Exactly solvable pieces for the SU(3) Heisenberg model on a 3/8-depleted simple cubic lattice, J = (1, 1/4, 1/3)

SU(3) spins, each with three colours, sit on an infinite simple cubic lattice with 3/8 of its sites removed. Its 3D cell has five sites (A, B1, B2, C, D), and B1(−1,0,0) is B1 shifted by (−1,0,0) cells. Each cell's ten bonds form three symmetry classes:
class 1, J₁ = 1: A–B1, A–B1(−1,0,0), A–B2, A–B2(−1,0,0) (making one-dimensional strands)
class 2, J₂ = 1/4: B1–C, B1–C(−1,0,0), B2–C(0,0,−1), B2–C(−1,0,−1) (making one-dimensional strands)
class 3, J₃ = 1/3: A–D, A–D(0,1,0) (making chains)
H = Σ J Pᵢⱼ counts each bond once, and Pᵢⱼ swaps two sites' colours. Bound the ground-state energy per site, e.

Decimal bounds are rounded outwards (lower ones down, upper ones up). Gaps and percentages come from the printed numbers.

Let pₖ be the mean of ⟨P⟩ over class k. The classes have 4/5, 4/5 and 2/5 bonds per site, so e = (4/5)p₁ + (1/5)p₂ + (2/15)p₃. An operator inequality on a small piece, averaged over its symmetry copies, constrains p₁, p₂ and p₃ in any state. Minimizing e under such constraints gives a lower bound. A piece's sites are numbered as listed. The sum C of all swaps within a set equals Σ (column − row) over the boxes of its Young diagram, which has at most three rows, and subsets' diagrams combine by the Littlewood–Richardson rule. Diagrams are given by row lengths, in the order of the C terms.

Single bonds allow −1 ≤ p₁, p₂, p₃ ≤ 1, so e ≥ −17/15, with the optimum p = (−1, −1, −1).

Stars.
(a) On the four-arm star {A, B1, B2, B1(−1,0,0), B2(−1,0,0)}, P₁₂+P₁₃+P₁₄+P₁₅ = C(1…5) − C(2…5) has minimum −2, at [2,2,1] [2,2] (C = −2, 0) and [3,1,1] [3,1] (C = 0, 2), and next −1, at [4,1] [4] (C = 5, 6). Its four bonds of class 1 give 4p₁ ≥ −2, which the last optimum's −4 violates.
(b) The four-arm star {C, B1, B1(1,0,0), B2(0,0,1), B2(1,0,1)} has the levels of (a). Its four bonds of class 2 give 4p₂ ≥ −2, which the last optimum's −4 violates.
(c) On the six-arm star {A, B1, B2, D, B1(−1,0,0), B2(−1,0,0), D(0,1,0)}, P₁₂+P₁₃+P₁₄+P₁₅+P₁₆+P₁₇ = C(1…7) − C(2…7) has minimum −2, at [3,3,1] [3,3] (C = 1, 3), [4,2,1] [4,2] (C = 3, 5) and [5,1,1] [5,1] (C = 7, 9), and next −1. Its bonds 1–2, 1–3, 1–5, 1–6 (class 1) and 1–4, 1–7 (class 3) give 4p₁ + 2p₃ ≥ −2, which the last optimum's −6 violates.
By (a), (b) and (c), e = (2/15)(4p₁) + (1/20)(4p₂) + (1/15)(4p₁ + 2p₃) ≥ −4/15 − 1/10 − 2/15 = −1/2, now at p = (−1/2, −1/2, 0).

Complete multipartite pieces.
(d) On the square {A, A(1,0,0), B1, B2} (opposite corners first), P₁₃+P₁₄+P₂₃+P₂₄ = C(1…4) − C(3,4) − C(1,2) has minimum −2, at [2,1,1] [2] [1,1] (C = −2, 1, −1) and [2,2] [2] [2] (C = 0, 1, 1), up to swapping like groups of sites, and next 0, for example at [2,1,1] [1,1] [1,1] (C = −2, −1, −1). Its four bonds of class 1 give 4p₁ ≥ −2, which the last optimum's −2 just meets.
They gain nothing, as p = (−1/2, −1/2, 0) still satisfies all 3 inequalities kept for these pieces. The others are 2p₁ + 2p₂ ≥ −2, from equal weights on the square {A, C(−1,0,0), B1, B1(−1,0,0)} (opposite corners first); and 4p₂ ≥ −2, from equal weights on the square {B1, B2(0,0,1), C, C(−1,0,0)} (opposite corners first).

Trial states give upper bounds.
A group of n sites, antisymmetrized in n colours, has P = −1 inside. Between groups of n and m sites with s colours in common, ⟨P⟩ = s/(nm).
Colour {A, B1, B2} with 1,2,3, {C} with 1 and {D} with 1, and repeat in every cell. Then p₁ = (2 × (−1) + 2 × 1/3)/4 = −1/3, p₂ = 1/3 and p₃ = 1/3, so e ≤ −7/45 < −0.1555.
Random colours have e = 17/45, and the trial state gains 8/15 on that.

Each row keeps the pieces above it, except in the last column. Gaps run from the exact fractions above to the −7/45 of the trial state, relative to that gain.
pieces added | inequalities kept for these pieces (the strongest for each left side) | e ≥ | gap | e ≥ from these and single bonds
single bonds | 6 | −1.1334 | 183% | −1.1334
stars | 10 | −0.5000 | 65% | −0.5000
complete multipartite pieces | 3 | −0.5000 | 65% | −0.6334
The last column also rests on:
  for complete multipartite pieces, e = (2/15)p₃ + (3/20)(4p₁) + (1/10)(2p₁ + 2p₂) ≥ −2/15 − 3/10 − 1/5 = −19/30
Of the inequalities kept in all rows together, seven aren't printed above, as no bound in the table needs them.

So −0.5000 ≤ e ≤ −0.1555. The trial state leaves slack 2/3 in (a), 10/3 in (b) and 4/3 in (c). Multiplied by 2/15, 1/20 and 1/15, that is 26%, 48% and 26% of the gap of 31/90. With e ≤ −7/45, single bonds and the lettered inequalities force −0.500 ≤ p₁ ≤ 0.098; p₂ ≥ −0.500.

With unweighted pieces alone, the bound depends on the number of colours as follows:
colours | inequalities that decide | e ≥
2 | 4p₁ ≥ −1 (four-arm star); 4p₂ ≥ −1 (four-arm star); 4p₁ + 2p₃ ≥ −1 (six-arm star) | −1/4
3 | 4p₁ ≥ −2 (four-arm star); 4p₂ ≥ −2 (four-arm star); 4p₁ + 2p₃ ≥ −2 (six-arm star) | −1/2
4 | 4p₁ ≥ −3 (four-arm star); 4p₂ ≥ −3 (four-arm star); 4p₁ + 2p₃ ≥ −3 (six-arm star) | −3/4
5 | p₁ ≥ −1 (bond); p₂ ≥ −1 (bond); 4p₁ + 2p₃ ≥ −4 (six-arm star) | −1
6 | p₁ ≥ −1 (bond); p₂ ≥ −1 (bond); 4p₁ + 2p₃ ≥ −5 (six-arm star) | −16/15
8 | p₁ ≥ −1 (bond); p₂ ≥ −1 (bond); p₃ ≥ −1 (bond) | −17/15